Quantum free energy of scalar vibrations on a three-dimensional net with coordination 5 and 6 at T = 1/4

The infinite net has sites A, B and C in each cell (r₁,r₂,r₃). The bonds are A–B, A–B(0,1,0), A–C, A–C(0,1,0), A–C(0,0,−1), B–B(0,1,0), B–C(1,0,0), C–C(0,1,0) and their translates, where a bare letter means cell 0. Each site has one displacement u, with mass 2 on A and 1 on B, C. Bonds have energy ½κ(u − u′)², with κ = 1 on every bond. With ħ and Boltzmann's constant 1, bound W, the excess of the quantum over the classical free energy per mode.

Bounds are rounded outwards (lower ones down, upper ones up), and the gaps between them come from the printed numbers. The factor by which the site weights grow is rounded up to a multiple of 1/2.

W is the mean of g = T ln(sinh y/y), y = 2√x, over the eigenvalues x = ω² of D, the matrix of force constants with each row divided by the mass of its site. As a sum of T ln(1 + x/ν²) over Matsubara frequencies ν, g(x) has derivatives of alternating sign. The absolute entries of D map the site weights (1, 2, 3) to (9, 19, 29), at most 10 times as much, so x ≤ 10.

Site A has five springs to mass 1, so Dᵢᵢ = 5/2 and (D²)ᵢᵢ = (5/2)² + 5×1/2 = 35/4.
Site B has two springs to mass 2 and three springs to mass 1, so Dᵢᵢ = 5 and (D²)ᵢᵢ = 5² + 2×1/2 + 3×1 = 29.
Site C has three springs to mass 2 and three springs to mass 1, so Dᵢᵢ = 6 and (D²)ᵢᵢ = 6² + 3×1/2 + 3×1 = 81/2.

For k = 0, 1, …, the moments mₖ = ⟨xᵏ⟩ begin 1, 9/2, 313/12, 1361/8, 56849/48, 826027/96, 12383257/192, 63396769/128. The means of (10 − x)xᵏ begin 11/2, 227/12, 2177/24, 24811/48, 103651/32, 4137283/192.

A Gauss, Radau or Lobatto rule replaces the spectrum by a few weighted nodes with the same moments up to order K, fixing none, one or both ends of x's range as nodes. The others are the roots of a polynomial that is orthogonal under the weight which vanishes at those ends. The rule integrates a Hermite interpolant of g, whose remainder has one sign, so rules with a node at 0 give lower bounds and the others upper bounds.
K = 1: Lobatto gives (11/20) g(0) + (9/20) g(10), so W ≥ 0.426.
   Gauss gives g(9/2), so W ≤ 0.527.
K = 2: Radau gives (70/313) g(0) + (243/313) g(313/54), so W ≥ 0.494.
   Radau gives (363/433) g(227/66) + (70/433) g(10) ≈ 0.3573 + 0.1531, so W ≤ 0.511.
K = 3: Lobatto gives 0.1555 g(0) + 0.7579 g(2177/454) + 0.08656 g(10) ≈ 0 + 0.4186 + 0.0819, so W ≥ 0.5005.
   Gauss, from the roots of 210x² − 1899x + 3068, gives 0.50444 g(2.1061) + 0.4956 g(6.937) ≈ 0.1439 + 0.3609, so W ≤ 0.5048.
K = 4: Radau, from the roots of 1534x² − 16059x + 35089, gives 0.08080 g(0) + 0.53279785 g(3.1073184) + 0.3863981 g(7.361391) ≈ 0 + 0.2093198 + 0.2938498, so W ≥ 0.50316.
   Radau, from the roots of 5078x² − 40573x + 55798, gives 0.4171620 g(1.765255) + 0.54691772 g(6.2247020) + 0.0359203 g(10) ≈ 0.1024012 + 0.3677020 + 0.0340072, so W ≤ 0.50412.
K = 5: Lobatto, from the roots of 223192x² − 2071598x + 3834935, gives 0.05606 g(0) + 0.46059 g(2.5539) + 0.46140 g(6.7278) + 0.02195 g(10) ≈ 0 + 0.15423 + 0.32853 + 0.02078, so W ≥ 0.50354.
   Gauss, from the roots of 34024x³ − 478734x² + 1886443x − 1790348, gives 0.309073 g(1.39237) + 0.445742 g(4.79253) + 0.245185 g(7.88558) ≈ 0.061754 + 0.246093 + 0.195990, so W ≤ 0.50384.
K = 6: Radau, from the roots of 3580696x³ − 55584912x² + 252996448x − 307426613, gives 0.03128 g(0) + 0.3626176 g(1.935749) + 0.4220859 g(5.450927) + 0.1840159 g(8.136818) ≈ 0 + 0.0962973 + 0.2569626 + 0.1504568, so W ≥ 0.503716.
   Radau, from the roots of 2149788x³ − 27378076x² + 96258929x − 81580889, gives 0.264001 g(1.24570) + 0.395028 g(4.15137) + 0.3300304 g(7.338171) + 0.0109407 g(10) ≈ 0.047817 + 0.195211 + 0.250407 + 0.010358, so W ≤ 0.503793.

Gaps are relative to the last row's midpoint, W ≈ 0.504, and K = 9 is skipped.
K | W ≥ | W ≤ | gap/W
6 | 0.503716 | 0.503793 | 0.015%
7 | 0.503736 | 0.503762 | 0.0052%
8 | 0.5037508 | 0.5037578 | 0.0014%
10 | 0.50375413 | 0.50375482 | 0.00014%
11 | 0.50375432 | 0.50375457 | 5.0×10⁻⁵%
These rules and 16 exact moments took 0.1 s. The Wigner–Kirkwood series begins 3/4 − 313/540 + 2722/2835 − 56849/28350 ≈ −0.8747, with growing terms from the second on. At K = 8, knowing only x ≤ 20 gives W ≤ 0.5037597, and having no ceiling W ≤ 0.5037617, which multiply the gap by 1.3 and 1.6.

Doubling the mass of every A changes the moments to 1, 49/12, 379/16, 29737/192, 275531/256, …, and K = 11 then gives 0.45768145 ≤ W′ ≤ 0.45768174. The reduced isotopic partition-function ratio r per A has ln r = 3(W − W′)/T, so 0.5528709 ≤ ln r ≤ 0.5528775, where Bigeleisen and Mayer's first-order formula gives 0.833.